A sum of squares for an Ising model with transverse fields on some sites on a tetrahedron

Each site has a spin ½ with Pauli matrices X, Y, Z, and a string is a product of these. Enclose the lowest eigenvalue E₀ of
  (a) H = −Z₁Z₂ − Z₁Z₃ − Z₁Z₄ − Z₂Z₃ − Z₂Z₄ − Z₃Z₄ − 2X₄
  (b) H = 3Z₁Z₂ − Z₁Z₃ − Z₁Z₄ − Z₂Z₃ − Z₂Z₄ + 3Z₃Z₄ − 2X₁ − X₄
  (c) H = −3Z₁Z₂ − 3Z₁Z₃ − 3Z₁Z₄ − 3Z₂Z₃ − 3Z₂Z₄ − 3Z₃Z₄ − 2X₁

Bounds are rounded outwards (lower ones down, upper ones up). Unless stated otherwise, percentages come from the rounded numbers as printed.

(a) Giving each term its own lowest eigenvalue, E₀ ≥ −8. The aim is to write the energy as a constant plus squares A†A, whose means cannot be negative. H is unchanged by the site permutations (1 2 3) and (1 2). Average the ground state over the group that these generate, and write ≃ between operators that then have equal means. Then H ≃ −3Z₁Z₂ − 3Z₁Z₄ − 2X₄. In A†A, two strings with real coefficients leave a cross term only if they commute, and a relative factor i reverses that. Take
  A₁ = 3Z₁Z₂ − 4Z₂Z₄ + 2iZ₂Y₄
    A₁†A₁ = 29 − 24Z₁Z₄ − 16X₄
Let W = A₁†A₁, and compare it with the energy term by term:
operator | coefficient in W | in 8H
Z₁Z₂ | 0 | −24
Z₁Z₄ | −24 | −24
X₄ | −16 | −16
1 | 29 | 0
So 8H ≃ W − 29 − 24Z₁Z₂. As ⟨W⟩ ≥ 0 and no string's mean exceeds 1 in size, E₀ ≥ (−29 − 24)/8 = −53/8 = −6.625.

For an upper bound, take these blocks side by side (unnormalized, with Z = 1 on ↑):
  |↑↑⟩ on sites 1 and 3, with ⟨Z₁⟩ = ⟨Z₃⟩ = ⟨Z₁Z₃⟩ = 1
  3|↑↑⟩ + |↑↓⟩ on sites 2 and 4, with ⟨Z₂⟩ = 1, ⟨X₄⟩ = 3/5, ⟨Z₄⟩ = ⟨Z₂Z₄⟩ = 4/5
A term's mean is the product of its parts' means in the blocks. This gives ⟨H⟩ = −1 − 1 − 4/5 − 1 − 4/5 − 4/5 − 2·(3/5) = −33/5 = −6.6.

Hence −6.625 ≤ E₀ ≤ −6.6, a gap of 0.38% of the trial energy's depth below the spectrum's mean (at 0). Numerically (uncertified) E₀ ≈ −6.6056, so the lower bound has 78% of the slack.

(b) Term by term, E₀ ≥ −13. Take
  A₁ = 3 − 5X₁ + 4iY₁Z₂
    A₁†A₁ = 50 − 30X₁ + 40Z₁Z₂
  A₂ = Z₁ + Z₂ − 3Z₃ − 3Z₄ + iY₄
    A₂†A₂ = 21 + 2Z₁Z₂ − 6Z₁Z₃ − 6Z₁Z₄ − 6Z₂Z₃ − 6Z₂Z₄ + 18Z₃Z₄ − 6X₄
Let W = 2A₁†A₁ + 5A₂†A₂:
operator | in W | in 30H
Z₁Z₂ | 2·40 + 5·2 = 90 | 90
Z₁Z₃ | 5·(−6) = −30 | −30
Z₁Z₄ | 5·(−6) = −30 | −30
Z₂Z₃ | 5·(−6) = −30 | −30
Z₂Z₄ | 5·(−6) = −30 | −30
Z₃Z₄ | 5·18 = 90 | 90
X₁ | 2·(−30) = −60 | −60
X₄ | 5·(−6) = −30 | −30
1 | 2·50 + 5·21 = 205 | 0
So 30H = W − 205. As ⟨W⟩ ≥ 0, E₀ ≥ −41/6 ≥ −6.8334.

For an upper bound, take these blocks side by side:
  |↑↑⟩ + 3|↓↑⟩ on sites 1 and 2, with ⟨X₁⟩ = 3/5, ⟨Z₁⟩ = ⟨Z₁Z₂⟩ = −4/5, ⟨Z₂⟩ = 1
  |↑↑⟩ + 5|↑↓⟩ on sites 3 and 4, with ⟨Z₃⟩ = 1, ⟨X₄⟩ = 5/13, ⟨Z₄⟩ = ⟨Z₃Z₄⟩ = −12/13
This gives ⟨H⟩ = 3·(−4/5) + 4/5 − (−4/5)·(−12/13) − 1 + 12/13 + 3·(−12/13) − 2·(3/5) − 5/13 = −88/13 ≤ −6.7692.

Hence −6.8334 ≤ E₀ ≤ −6.7692, a gap of 0.95% of the trial energy's depth below the spectrum's mean (at 0). Numerically E₀ ≈ −6.7807, so the lower bound has 82% of the slack. Of the unrounded lower bound's slack in the ground state, in shares rounded to add up, the squares in turn hold 11%, 89%.

(c) Term by term, E₀ ≥ −20. H is unchanged by the site permutations (2 3 4) and (2 3). Average the ground state over the group that these generate, and write ≃ between operators that then have equal means. Then H ≃ −9Z₁Z₂ − 9Z₂Z₃ − 2X₁. Take
  A₁ = 2 − 9X₁ − 9iY₁Z₃
    A₁†A₁ = 166 − 36X₁ − 162Z₁Z₃ ≃ 166 − 36X₁ − 162Z₁Z₂
Let W = A₁†A₁:
operator | in W | in 18H
Z₁Z₂ | −162 | −162
Z₂Z₃ | 0 | −162
X₁ | −36 | −36
1 | 166 | 0
So 18H ≃ W − 166 − 162Z₂Z₃. Thus E₀ ≥ (−166 − 162)/18 = −164/9 ≥ −18.2223.

For an upper bound, take these blocks side by side:
  7|↑↑⟩ + |↓↑⟩ on sites 1 and 3, with ⟨X₁⟩ = 7/25, ⟨Z₁⟩ = ⟨Z₁Z₃⟩ = 24/25, ⟨Z₃⟩ = 1
  |↑↑⟩ on sites 2 and 4, with ⟨Z₂⟩ = ⟨Z₄⟩ = ⟨Z₂Z₄⟩ = 1
This gives ⟨H⟩ = −3·(24/25) − 3·(24/25) − 3·(24/25) − 3 − 3 − 3 − 2·(7/25) = −91/5 = −18.2.

Hence −18.2223 ≤ E₀ ≤ −18.2, a gap of 0.12% of the trial energy's depth below the spectrum's mean (at 0). Numerically E₀ ≈ −18.2195, so the upper bound has 87% of the slack.